Testing a local energy with a kink for a quartic potential on the line

(a) A particle on the line has H = −d²/dx² + V with V = 4x⁴ − x²/4 − 4|x| (ħ²/2m = 1). E₀ is its lowest energy. It is claimed that ξ = exp(|x| − x²) has Hξ/ξ ≥ C = −33/256 for x ≠ 0, and hence that E₀ ≥ C. Check the argument and its conclusion.
(b) As in (a), with ξ = exp(3|x|/2 − 11x²/8) and C = 1/2.

Bounds are rounded outwards (lower ones down, upper ones up). Gaps and percentages come from the rounded numbers as printed.

(a) The ground state has no node, so work among even states. By symmetry all formulas are written for x > 0.

With W = −ξ′/ξ = 2x − 1 and U = V + W′ − W²,
  W′ = 2 and W² = 4x² − 4x + 1
  U = 4x⁴ − 17x²/4 + 1
  U + 33/256 = 4x⁴ − 17x²/4 + 289/256 = 4(x² − 17/32)² ≥ 0
so the premise is right. But W jumps from 1 to −1 at the origin, which adds −2δ(x) to U. The argument proves only H + 2δ(x) ≥ −33/256.

For real W(x), integrating ‖ψ′ + Wψ‖² by parts gives H = A†A + U, with A = d/dx + W and U = V + W′ − W² (W(0) = 0 leaves no boundary term). As A†A ≥ 0, E₀ ≥ inf U, and a number lies under U if the difference can be written with no negative term. With W = bx² + ax, U = (4 − b²)x⁴ − 2abx³ − (a² + 1/4)x² + (2b − 4)x + a, and inf U is largest near a = −0.0662 and b = 2.00. For W = 2x² − x/20,
  W′ = 4x − 1/20 and W² = 4x⁴ − x³/5 + x²/400
  U = x³/5 − 101x²/400 − 1/20
  U + 11/100 = x³/5 − 101x²/400 + 3/50 = (x − 5/6)²(x/5 + 89/1275) + (3/272)(x − 46/45)² ≥ 0
so E₀ ≥ −11/100 = −0.11. That exceeds C, so the conclusion happens to be true.

Upper bound. The mean energy of any trial state is at least E₀. The state ψ = e^(−a²x²/2) has ⟨xⁿ⁺²⟩/⟨xⁿ⟩ = (n + 1)/(2a²) and ⟨x⟩ = 1/(√π·a), and kinetic energy a²/2. So ⟨H⟩ = a²/2 + 3/a⁴ − 1/(8a²) − 4/(√π·a), which has a minimum near a = 1.35, and a = 4/3 gives E₀ ≤ 8/9 + 243/256 − 9/128 − 3/√π = 4073/2304 − 3/√π < 0.076.

So −0.110 ≤ E₀ ≤ 0.076, a gap of 9.7% of the zero-point energy (1.91). Numerically (uncertified) E₀ ≈ −0.0780. On the same scale the lower bound misses it by 1.7%, and the upper by 8.1%. C ≈ −0.1289 lies below the numerical E₀ by 2.7% of that scale.

(b) With W = −ξ′/ξ = 11x/4 − 3/2 and U = V + W′ − W²,
  W′ = 11/4 and W² = 121x²/16 − 33x/4 + 9/4
  U = 4x⁴ − 125x²/16 + 17x/4 + 1/2
  U − 1/2 = 4x⁴ − 125x²/16 + 17x/4 = 4x²(x − 3/4)² + 6x(x − 161/192)² + 191x/6144 ≥ 0
so the premise is right. But W jumps from 3/2 to −3/2 at the origin, which adds −3δ(x) to U. The argument proves only H + 3δ(x) ≥ 1/2.

The state ψ = e^(−a²x²/2) has ⟨xⁿ⁺²⟩/⟨xⁿ⟩ = (n + 1)/(2a²) and ⟨x⟩ = 1/(√π·a), and kinetic energy a²/2. So ⟨H⟩ = a²/2 + 3/a⁴ − 1/(8a²) − 4/(√π·a), which has a minimum near a = 1.35, and a = 3/2 gives E₀ ≤ 9/8 + 16/27 − 1/18 − 8/(3√π) < 0.158. That is less than C, so the conclusion is false.

A valid lower bound. With W = bx² + ax, U = (4 − b²)x⁴ − 2abx³ − (a² + 1/4)x² + (2b − 4)x + a, and inf U is largest near a = −0.0662 and b = 2.00. For W = 2x² − x/15,
  W′ = 4x − 1/15 and W² = 4x⁴ − 4x³/15 + x²/225
  U = 4x³/15 − 229x²/900 − 1/15
  U + 51/500 = 4x³/15 − 229x²/900 + 53/1500 = (x − 3/5)²(4x/15 + 83/9000) + (169/3000)(x − 49/65)² ≥ 0
so E₀ ≥ −51/500 = −0.102.

So −0.102 ≤ E₀ ≤ 0.158, a gap of 14% of the zero-point energy (1.91). Numerically (uncertified) E₀ ≈ −0.0780. On the same scale the lower bound misses it by 1.3%, and the upper by 12%. C = 0.5 lies above the numerical E₀ by 30% of that scale.